The first gap of a non-separable two-dimensional optical lattice, without searching the zone

An atom in the infinite continuum has H = −(∂x² + 0.75∂y²) + V, of period 2π in each coordinate, with

V = −2 C₁ − 1.5 C₂ + C₃
C₁ = cos x
C₂ = cos y
C₃ = cos x cos y

All quantities are dimensionless, and Eₙ(k) is the nth Bloch level. Bound Δ = min E₂(k) − max E₁(k).

Bounds are rounded outwards (lower ones down, upper ones up). Percentages and bounds on Δ come from the printed numbers.

First compare with separable potentials. For factors in [−1, 1], a product falls short of 1 by at most the sum of their shortfalls, and is at most the mean of their squares. Both bounds are exact at the origin:

−1 + cos x + cos y ≤ C₃ ≤ 1/2 + (1/4) cos 2x + (1/4) cos 2y
V ≥ V₋ = −1 − cos x − 0.5 cos y
V ≤ V₊ = 0.5 − 2 cos x + 0.25 cos 2x − 1.5 cos y + 0.25 cos 2y

Their bands are sums of one-dimensional bands, whose edges are periodic or antiperiodic levels. Leaving out the constants:

axis | V₋: band 1 starts above | V₋: band 2 starts above | V₊: band 1 ends below
x | −0.379 | 0.594 | −0.989
y | −0.144 | 0.388 | −0.725

So E₁ ≤ 0.5 − 0.989 − 0.725 = −1.214 and, exciting along y, E₂ ≥ −1 − 0.379 + 0.388 = −0.991. That proves Δ ≥ 0.223.

Next put walls at x, y = ±π. Every Bloch state is allowed by free (Neumann) walls, and every state within hard (Dirichlet) walls obeys any Bloch condition. So at all k, E₂ is at least the second free level N₂, and E₁ at most the first hard level D₁. The box's states separate by parity. Term by term V ≥ −(2×1 + 1.5×1 + 1×1) = −4.5, and subdividing the cell proves V ≥ v = −2.51.

The factor cosⁿ(x/2) vanishes on the walls, and has ⟨−∂x²⟩ = n²/(8n − 4) and ⟨cos hx⟩ = n!²/[(n − h)!(n + h)!]. The product with n = 2 and 2 has kinetic energy 1/3 + 1/4, and ⟨C₁⟩ = 2/3, ⟨C₂⟩ = 2/3 and ⟨C₃⟩ = 4/9. So D₁ ≤ −1.305, which with the bound from V₋ gives Δ ≥ 0.314.

N₂ is the least of the second all-even free level and the other parities' lowest ones. To see how one is bounded, take the lowest that is odd only in y.

function | kinetic energy t | mean square
f₁ = sin(y/2) | 0.1875 | 1/2
f₂ = cos x sin(y/2) | 1.1875 | 1/4
f₃ = sin(3y/2) | 1.6875 | 1/2
f₄ = cos x sin(3y/2) | 2.6875 | 1/4
f₅ = cos 2x sin(y/2) | 4.1875 | 1/4
f₆ = cos 2x sin(3y/2) | 5.6875 | 1/4

C₁f₁ = f₂
C₂f₁ = −(1/2) f₁ + (1/2) f₃
C₃f₁ = −(1/2) f₂ + (1/2) f₄
Vf₁ = 0.75 f₁ − 2.5 f₂ − 0.75 f₃ + 0.5 f₄
C₁f₂ = (1/2) f₁ + (1/2) f₅
C₂f₂ = −(1/2) f₂ + (1/2) f₄
C₃f₂ = −(1/4) f₁ + (1/4) f₃ − (1/4) f₅ + (1/4) f₆
Vf₂ = −1.25 f₁ + 0.75 f₂ + 0.25 f₃ − 0.75 f₄ − 1.25 f₅ + 0.25 f₆

Orthogonal to f₁ and f₂, H ≥ t + v ≥ 1.6875 − 2.51 = −0.8225. So E = −1.17 is a lower bound if the Schur complement of H − E on f₁ and f₂ is nonnegative. Each other function lowers that by at most the product of its couplings over t + v − E, which leaves 1/2 × [[a, b], [b, c]], with
a = 2.1075 − 0.5625/0.3475 − 0.125/1.3475 ≥ 0.396
c = 1.55375 − 0.0625/0.3475 − 0.28125/1.3475 − 0.78125/2.8475 − 0.03125/4.3475 ≥ 0.883
|b| = |−1.25 + 0.1875/0.3475 + 0.1875/1.3475| ≤ 0.572
As a > 0 and ac ≥ b², this level is at least −1.17. That is no better than the −0.991 from V₋.

In large bases of sines and cosines, Ritz's method and a Schur complement, with V ≥ −2.51 on the omitted functions, give:

walls | first function | its energy | lowest level | second level
free | 1 | 0 | [−1.383, −1.382] | [−0.127, −0.126]
free | sin(y/2) | 0.9375 | [−0.63173, −0.63172] | –
free | sin(x/2) | 1.25 | [−0.187, −0.186] | –
free | sin(x/2) sin(y/2) | 2.4375 | [1.013, 1.014] | –
hard | cos(x/2) cos(y/2) | −1.0625 | [−1.34224, −1.34223] | –

So N₂ ≥ −0.63173, from the sin(y/2) level, D₁ ≤ −1.34223, and Δ ≥ 0.71050. Conversely, E₂ ≤ −0.63172 at k = (0, 1/2) and E₁ ≥ −1.34224 at (1/2, 1/2), so Δ ≤ 0.71052. Reflected in the walls, a box's states are Bloch states, and here the walls lose nothing within the precision. Smaller bases, with at least one function for each level, fall short of that upper bound on Δ as follows.

kinetic energy up to | free functions | N₂ ≥ | D₁ ≤ | Δ ≥ | relative shortfall | time
1 | 7 | −2.40 | −1.06 | −1.34 | 289% | 9 ms
2.5 | 13 | −1.07 | −1.33 | 0.26 | 63% | 15 ms
5 | 24 | −0.6353 | −1.3382 | 0.7029 | 1.1% | 7 ms
10 | 44 | −0.63174 | −1.34220 | 0.71046 | 0.0084% | 11 ms

Moving one pair of walls to 0 and 2π gives N₂ ≥ −1.365 and D₁ ≤ −0.182 for x; N₂ ≥ −1.361 and D₁ ≤ −0.626 for y. Each of these fails to separate the bands.